Do the doublet and quartet cross? 5 electrons in 6 orbitals of BSi at 2.75 Å, and a second shape

BSi, with its nuclei 2.75 Å apart along z. We keep 5 electrons in 6 localized ROHF/cc-pVDZ orbitals of the quartet, and freeze the other 14. Filled in the mean field: 1 = s(Si). Half filled: 2 = px(Si), 3 = py(Si), 4 = σ(B–Si). Empty: 5 = px(B), 6 = py(B).
H = Σ h_pq E_pq + ½ Σ (pq|rs) (E_pq E_rs − δ_qr E_ps), where E_pq = a†_p↑ a_q↑ + a†_p↓ a_q↓. It is defined by these rounded integrals, in millihartree, with h_pq = h_qp and (pq|rs) = (qp|rs) = (rs|pq). Any others are small, and are set to zero.
h11 = −1775, h22 = −1398, h33 = −1398, h44 = −1203, h55 = −1055, h66 = −1055, h14 = 22, h25 = 63, h36 = 63
(11|11) = 404, (11|22) = 348, (11|33) = 348, (11|44) = 234, (11|55) = 196, (11|66) = 196, (22|22) = 334, (22|33) = 298, (22|44) = 220, (22|55) = 200, (22|66) = 194, (33|33) = 334, (33|44) = 220, (33|55) = 194, (33|66) = 200, (44|44) = 375, (44|55) = 367, (44|66) = 367, (55|55) = 455, (55|66) = 409, (66|66) = 455
(12|12) = 72, (13|13) = 72, (14|14) = 31, (15|15) = 6, (16|16) = 6, (23|23) = 18, (24|24) = 8, (25|25) = 24, (26|26) = 2, (34|34) = 8, (35|35) = 2, (36|36) = 24, (45|45) = 19, (46|46) = 19, (56|56) = 23
(11|14) = −27, (11|25) = −43, (11|36) = −43, (22|14) = −17, (22|25) = −36, (22|36) = −29, (33|14) = −17, (33|25) = −29, (33|36) = −36, (44|14) = 39, (44|25) = 32, (44|36) = 32, (55|14) = 43, (55|25) = 56, (55|36) = 47, (66|14) = 43, (66|25) = 47, (66|36) = 56
(12|15) = −18, (12|24) = −8, (12|45) = 7, (13|16) = −18, (13|34) = −8, (13|46) = 7, (14|25) = 17, (14|36) = 17, (15|24) = 4, (16|34) = 4, (23|26) = −4, (23|35) = −4, (23|56) = 3, (24|45) = 3, (25|36) = 19, (26|35) = 2, (26|56) = 4, (34|46) = 3, (35|56) = 4

H′ is for the same electrons at another shape. BSi, with its nuclei 3.25 Å apart along z. We keep 5 electrons in 6 localized ROHF/cc-pVDZ orbitals of the quartet, and freeze the other 14. Filled in the mean field: 1 = s(Si). Half filled: 2 = px(Si), 3 = py(Si), 4 = pz(B). Empty: 5 = px(B), 6 = py(B).
H′ has the same form, plus the constant −108 for the change in the energy of the nuclei and frozen electrons:
h11 = −1755, h22 = −1388, h33 = −1388, h44 = −1031, h55 = −941, h66 = −941, h14 = 27, h25 = 33, h36 = 33
(11|11) = 408, (11|22) = 359, (11|33) = 359, (11|44) = 184, (11|55) = 160, (11|66) = 160, (22|22) = 350, (22|33) = 312, (22|44) = 175, (22|55) = 157, (22|66) = 155, (33|33) = 350, (33|44) = 175, (33|55) = 155, (33|66) = 157, (44|44) = 411, (44|55) = 396, (44|66) = 396, (55|55) = 477, (55|66) = 428, (66|66) = 477
(12|12) = 77, (13|13) = 77, (14|14) = 12, (23|23) = 19, (24|24) = 3, (25|25) = 5, (34|34) = 3, (36|36) = 5, (45|45) = 22, (46|46) = 22, (56|56) = 24
(11|14) = −21, (11|25) = −22, (11|36) = −22, (22|14) = −17, (22|25) = −21, (22|36) = −17, (33|14) = −17, (33|25) = −17, (33|36) = −21, (44|14) = 27, (44|25) = 19, (44|36) = 19, (55|14) = 26, (55|25) = 26, (55|36) = 23, (66|14) = 26, (66|25) = 23, (66|36) = 26
(12|15) = −8, (12|24) = −7, (12|45) = 4, (13|16) = −8, (13|34) = −7, (13|46) = 4, (14|25) = 5, (14|36) = 5, (23|26) = −2, (23|35) = −2, (24|45) = 2, (25|36) = 4, (26|56) = 2, (34|46) = 2, (35|56) = 2

Do the lowest doublet and quartet levels change places between the two shapes? Prove the answer. Only the symmetries named below are compared. The answer is for these Hamiltonians, not the real molecule. The exact low levels and their states were computed first, by diagonalization. No proof relies on them, but they were used to pose the problem, and help to choose the symmetry and where to start. A ket such as |2uud00⟩ is the normalized, spin-adapted configuration with those occupations n1, n2, …, where u and d are single electrons that raise and lower the running spin by ½ (Condon–Shortley phases, creators in orbital order). Numbers are shown rounded, so 0.00 need not be exactly zero, and bounds are rounded outwards. Any number whose inputs aren't all shown comes from unrounded values, and a list of the lowest or largest may stop within a tie.

Setting up
Every term of H conserves the parity of n2 + n5 and of n3 + n6. ²E₁ ≤ ²E₂ ≤ … are the levels of H on the 48 doublet configurations of 5 electrons with n2 + n5 odd and n3 + n6 odd.
Measure energies from ⟨2uud00|H|2uud00⟩ = −4732. The mean field of |2uud00⟩, F_pq = h_pq + Σ_r n_r [(pq|rr) − ½(pr|rq)], has F11 = −528.5, F22 = −102, F33 = −102, F44 = −146.5, F55 = 69.5, F66 = 69.5, F14 = −11.5, F25 = −19.5 and F36 = −19.5.
The lowest diagonal energies:
  |2uud00⟩ at 0
  ⟨2udu00|H|2udu00⟩ = 2(23|23) − (24|24) − (34|34) = 2·18 − 8 − 8 = 20
  |2u0d0u⟩ at 155.5, |20udu0⟩ at 155.5, |2u0u0d⟩ at 160.5
⁴E₁ ≤ ⁴E₂ ≤ … are the levels of H on the 24 quartet configurations of 5 electrons with n2 + n5 odd and n3 + n6 odd.
The lowest diagonal energies:
  ⟨2uuu00|H|2uuu00⟩ = −1.5(24|24) − 1.5(34|34) = −1.5·8 − 1.5·8 = −24
  |2u0u0u⟩ at 129, |20uuu0⟩ at 129, |uuu200⟩ at 263, |u2u0u0⟩ at 278
Every term of H′ conserves the parity of n2 + n5 and of n3 + n6. ²E′₁ ≤ ²E′₂ ≤ … are the levels of H′ on the 48 doublet configurations of 5 electrons with n2 + n5 odd and n3 + n6 odd. In the working for a level of H′, every H and integral refers to H′. The mean field of |2uud00⟩ in H′ has F11 = −528, F22 = −96, F33 = −96, F44 = −122.5, F55 = 73.5, F66 = 73.5, F25 = −11.5 and F36 = −11.5, with the rest at most 7.5 in size.
The lowest diagonal energies:
  |2uud00⟩ at −1
  ⟨2udu00|H′|2udu00⟩ = −1 + 2(23|23) − (24|24) − (34|34) = −1 + 2·19 − 3 − 3 = 31
  |2u0d0u⟩ at 197, |20udu0⟩ at 197, |2u0u0d⟩ at 213
⁴E′₁ ≤ ⁴E′₂ ≤ … are the levels of H′ on the 24 quartet configurations of 5 electrons with n2 + n5 odd and n3 + n6 odd.
The lowest diagonal energies:
  ⟨2uuu00|H′|2uuu00⟩ = −1 − 1.5(24|24) − 1.5(34|34) = −1 − 1.5·3 − 1.5·3 = −10
  |2u0u0u⟩ at 180, |20uuu0⟩ at 180, |u2u0u0⟩ at 266

Second-order estimates
A configuration with coupling r that lies Δ higher should lower a state by the gain √(Δ²/4 + r²) − Δ/2 ≈ r²/Δ. Summed gains steer the work but prove nothing:
  ²E₁ from |2uud00⟩: 0 − 0.95 for |udu200⟩ (r = 20.78, Δ = 452) − 0.36 for |uud200⟩ (r = 12, Δ = 398) − 2.0 for the rest = −3
  ⁴E₁ from |2uuu00⟩: −24 − 0.49 for |200uuu⟩ (r = 17, Δ = 588) − 0.42 for |02uuu0⟩ (r = 18, Δ = 776) − 1.6 for the rest = −27
  ²E′₁ from |2uud00⟩: −1 − 0.54 for |udu200⟩ (r = 17.3, Δ = 552) − 0.20 for |uud200⟩ (r = 10, Δ = 494) − 0.41 for the rest = −2
  ⁴E′₁ from |2uuu00⟩: −10 − 0.079 for |02uuu0⟩ (r = 8, Δ = 810) − 0.079 for |0u2u0u⟩ (r = −8, Δ = 810) − 0.20 for the rest = −10

So try to prove ⁴E₁ − ²E₁ < 0, which takes an upper bound on ⁴E₁ and a lower bound on ²E₁.

A trial state for ⁴E₁
Let ψ be the normalized lowest state in a trial space of selected configurations, with the mean μ (an upper bound), the residual r = (H − μ)ψ and the variance σ² = |r|². Select |2uuu00⟩. Then μ = −24.0 and σ² = 1690.

A lower bound on ²E₁
Gershgorin's theorem, with positive weights w, comes from a square (w_g c_f ± w_f c_g)² in the amplitudes of each two coupled configurations. Outside a chosen model space, it puts H above the diagonal matrix G_f = H_ff − R_f/w_f, with R_f = Σ |H_fg| w_g over the others outside. If the model space has m configurations, then by min-max level m + 1 is at least the lowest row G_f.
Take an empty model space. Equal weights give:
  |2uud00⟩: 0 − (21 to |udu200⟩ + 15.6 to |02udu0⟩ + 15.6 to |0u2d0u⟩ + 113 to 19 others) = −165
  |2udu00⟩: 20 − (18 to |200uud⟩ + 16 to |02uud0⟩ + 16 to |0u2u0d⟩ + 134 to 19 others) = −164
  |20udu0⟩: 155.5 − (76 to |u0d2u0⟩ + 72 to |02udu0⟩ + 67 to |200uud⟩ + 181.4 to 20 others) = −241
  |20uud0⟩: 160.5 − (72 to |02uud0⟩ + 61.5 to |200udu⟩ + 60 to |u0u2d0⟩ + 210.1 to 20 others) = −243.1
The other 44 rows are at least −211. So ²E₁ ≥ −244. No weights can lift every row above a configuration's second-order energy, the lowest root of t = H_ff − Σ H_fg²/(H_gg − t), since each neighbour g needs w_g ≥ |H_fg| w_f/(H_gg − t). The lowest root, for |2uud00⟩, is t = 0 − 21²/(452 − t) − 12²/(398 − t) − 15²/(623 − t) − … = −3. To reach a target t, start at w = 1 and keep raising each weight to the first whole number above R_f/(H_ff − t).
Try the target t = −23. Six rows fall short, the worst needing 165/23 = 7.2 for |2uud00⟩, 184/43 = 4.3 for |2udu00⟩ and 396/178.5 = 2.2 for |20udu0⟩. The weights settle at 20 for |2uud00⟩; 13 for |2udu00⟩; 7 for |2u0d0u⟩, |20udu0⟩, |2u0u0d⟩ and |20uud0⟩; 2 to 4 for 14 more; 1 elsewhere. For example:
  |2uud00⟩: 0 − (21·3 to |udu200⟩ + 14.7·4 to |200udu⟩ + 327 to 20 others)/20 = −22
  |2udu00⟩: 20 − (18·4 to |200uud⟩ + 6·7 to |2u0d0u⟩ + 411 to 20 others)/13 = −20
So ²E₁ ≥ −23.

Hence ⁴E₁ − ²E₁ ≤ −24 + 23 = −1, which is below 0. At the first shape the quartet is lower.

So try to prove ⁴E′₁ − ²E′₁ < 0, which takes an upper bound on ⁴E′₁ and a lower bound on ²E′₁.

A trial state for ⁴E′₁
Select |2uuu00⟩. Then μ = −10.0 and σ² = 229.

A lower bound on ²E′₁
Take an empty model space. Equal weights give:
  |2uud00⟩: −1 − (17.3 to |udu200⟩ + 10 to |uud200⟩ + 6.93 to |02udu0⟩ + 48.8 to 15 others) = −84.03
  |2udu00⟩: 31 − (6.9 to |02uud0⟩ + 6.9 to |0u2u0d⟩ + 5.2 to |uud200⟩ + 50 to 15 others) = −38
  |20udu0⟩: 197 − (77 to |02udu0⟩ + 56 to |u0d2u0⟩ + 36 to |200uud⟩ + 98 to 18 others) = −70
The other 45 rows are at least −54. So ²E′₁ ≥ −85. The lowest root, for |2uud00⟩, is t = −1 − 17²/(551 − t) − 10²/(493 − t) − 4²/(266 − t) − … = −2.
Try the target t = −9. Six rows fall short, the worst needing 83/8 = 10 for |2uud00⟩, 69/40 = 1.7 for |2udu00⟩ and 267/206 = 1.3 for |20udu0⟩. The weights settle at 12 for |2uud00⟩; 3 for |2udu00⟩; 2 for |2u0d0u⟩, |20udu0⟩, |2u0u0d⟩ and |20uud0⟩; 1 elsewhere. For example:
  |2uud00⟩: −1 − (17 to |udu200⟩ + 10 to |uud200⟩ + 62 to 16 others)/12 = −8
  |2udu00⟩: 31 − (3.5·2 to |2u0d0u⟩ + 3.5·2 to |20udu0⟩ + 68 to 16 others)/3 = 4
So ²E′₁ ≥ −9.

Hence ⁴E′₁ − ²E′₁ ≤ −10 + 9 = −1, which is below 0. At the second shape the quartet is lower. So their order is the same at both shapes, which proves nothing in between.